TM gap above band 3 of a hexagonal photonic crystal of round rods, with plane group p6mm

Light in the plane of an infinite crystal obeys −∇²E = (2πν)² εE, for the field perpendicular to the plane, where ν is 1 over the vacuum wavelength. The cell is spanned by two unit vectors 120° apart. With centres in fractional coordinates, ε = 16 in discs of radius 0.05 centred at (0, 0.35), (0, 0.65), (0.35, 0), (0.35, 0.35), (0.65, 0) and (0.65, 0.65); and ε = 1 elsewhere. Bound max ν₃(k) and min ν₄(k) over the Brillouin zone.

Bounds, including that on |k|, are rounded outwards (lower ones down, upper ones up). So are the percentages that bound gap/midgap, which come from the printed bounds on ν.

Wave vectors are listed in the reciprocal basis, so exp(2πi G·r) is periodic for integers G = (h, j), and |G|² = (4/3)[h² + hj + j²]. The discs fill f = 6×π×0.05²/(√3/2) ≈ 0.05441 of the cell. So ε has mean 1.816 and Fourier coefficients 15 × f F S, where F = 2J₁(x)/x at x = 2π|G| × radius, and S is the mean of exp(−2πi G·r) over the centres. These are the first few, with each entry calculated from unrounded values:

G | G² | x | F | S | coefficient
(1, 0) | 4/3 | 0.36 | 0.984 | −0.059 | −0.047
(1, 1) | 4 | 0.63 | 0.951 | −0.495 | −0.384
(2, 0) | 16/3 | 0.73 | 0.936 | 0.127 | 0.097
(2, 1) | 28/3 | 0.96 | 0.889 | 0.018 | 0.013
(3, 0) | 12 | 1.09 | 0.859 | 0.967 | 0.678
(2, 2) | 16 | 1.26 | 0.815 | −0.476 | −0.316
(3, 1) | 52/3 | 1.31 | 0.801 | −0.149 | −0.097

Write [g] for a function's matrix in the kept plane waves. Ritz's method, with [ε], gives upper bounds. By Cauchy–Schwarz, multiplication by a positive g is at least the operator that is [1/g]⁻¹ on those waves and 0 on the rest. Apply that to g = c − ε, with a constant c > 16. The omitted waves then decouple and see ε = c. So replacing [ε] by c − [1/g]⁻¹ gives lower bounds, so long as each omitted wave has |k + G|² ≥ cν².

Symmetry and time reversal leave 1/12 of the zone, a triangle with corners Γ = (0, 0), M = (1/2, 0) and K = (1/3, 1/3). There |k| ≤ 0.667, so c = (least omitted |G| − 0.667)²/0.84², rounded down, serves up to ν = 0.84. Where a coarse search puts the edges:

waves | next G² | c | ν₃ at Γ | ν₄ at Γ | time
13 | 16/3 | 3.82 | ≤ 0.753, no lower bound | ≤ 0.805, no lower bound | 3 ms
43 | 52/3 | 17.3 | [0.452, 0.710] | [0.488, 0.738] | 8 ms
121 | 48 | 55.5 | [0.654, 0.681] | [0.685, 0.709] | 23 ms
349 | 388/3 | 162 | [0.6710, 0.6743] | [0.7006, 0.7040] | 0.3 s

With 349 waves, the symmetry points and corners have:

k | vacuum ν² | ν₃ | ν₄
Γ | 0, 4/3 (×6) | [0.671, 0.675] | [0.700, 0.704]
M | 1/3 (×2), 1 (×2) | [0.614, 0.617] | [0.706, 0.710]
K | 4/9 (×3), 16/9 (×3) | [0.478, 0.481] | [0.772, 0.776]

The quadratic form is convex in k. So on a triangle, the top Ritz value in the centre's three lowest states is greatest at a corner, and bounds ν₃ from above. Five triangles give ν₃ ≤ 0.6869:

corners | its ν there
Γ, (1/8, 0), (1/12, 1/12) | 0.6869, 0.6597, 0.6522
(1/12, 1/12), (1/4, 0), (1/6, 1/6) | 0.6520, 0.6482, 0.6010
(1/8, 0), (1/4, 0), (1/12, 1/12) | 0.6594, 0.6388, 0.6519
(1/6, 1/6), M, K | 0.6050, 0.6499, 0.4912
(1/4, 0), M, (1/6, 1/6) | 0.6438, 0.6247, 0.6075

For ν₄, take the lower-bound form, replace it by its tangent in k at the centre, and add a large penalty, of rank three, on its own three lowest states there. The least eigenvalue is then at most ν₄², and concave in k, so it's least at a corner. Five triangles give ν₄ ≥ 0.6856:

corners | its ν there
Γ, (1/4, 0), (1/12, 1/12) | 0.6868, 0.7035, 0.7120
(1/12, 1/12), (1/4, 0), (1/6, 1/6) | 0.7121, 0.7013, 0.7313
(1/6, 1/6), (1/3, 1/12), K | 0.7306, 0.7134, 0.7655
(1/4, 0), M, (1/6, 1/6) | 0.7044, 0.6921, 0.7257
(1/3, 1/12), M, K | 0.7153, 0.6856, 0.7640

Now bisect the worst cell repeatedly, each half keeping its parent's bound if that is better.

triangles | max ν₃ ≤ | min ν₄ ≥ | gap/midgap ≥ | time
1 + 1 | 0.7558 | 0.6498 | not proved | 88 ms
5 + 5 | 0.6869 | 0.6856 | not proved | 0.5 s
20 + 20 | 0.6743 | 0.7006 | 3.8% | 2.0 s

So 0.6743 < ν < 0.7006 has no TM mode. Conversely ν₃ ≥ 0.6710 at Γ and ν₄ ≤ 0.7040 there too, which encloses both edges and limits the ratio to 4.8%. Before rounding, the cutoff's uncertainty in those two levels makes up nearly all of the enclosures' combined width. Those two Ritz states hold 78% and 77% of their electric energy where ε = 16.

TE modes fill this gap: band 2 runs from below 0.553 at M to above 0.839 at Γ.

With 151 waves and other sizes:

radius | max ν₃ | min ν₄
0.035 | [0.784, 0.833] | [0.809, 0.865]
0.045 | [0.689, 0.723] | [0.719, 0.754]
0.055 | [0.617, 0.639] | [0.645, 0.668]
0.065 | [0.558, 0.574] | [0.586, 0.602]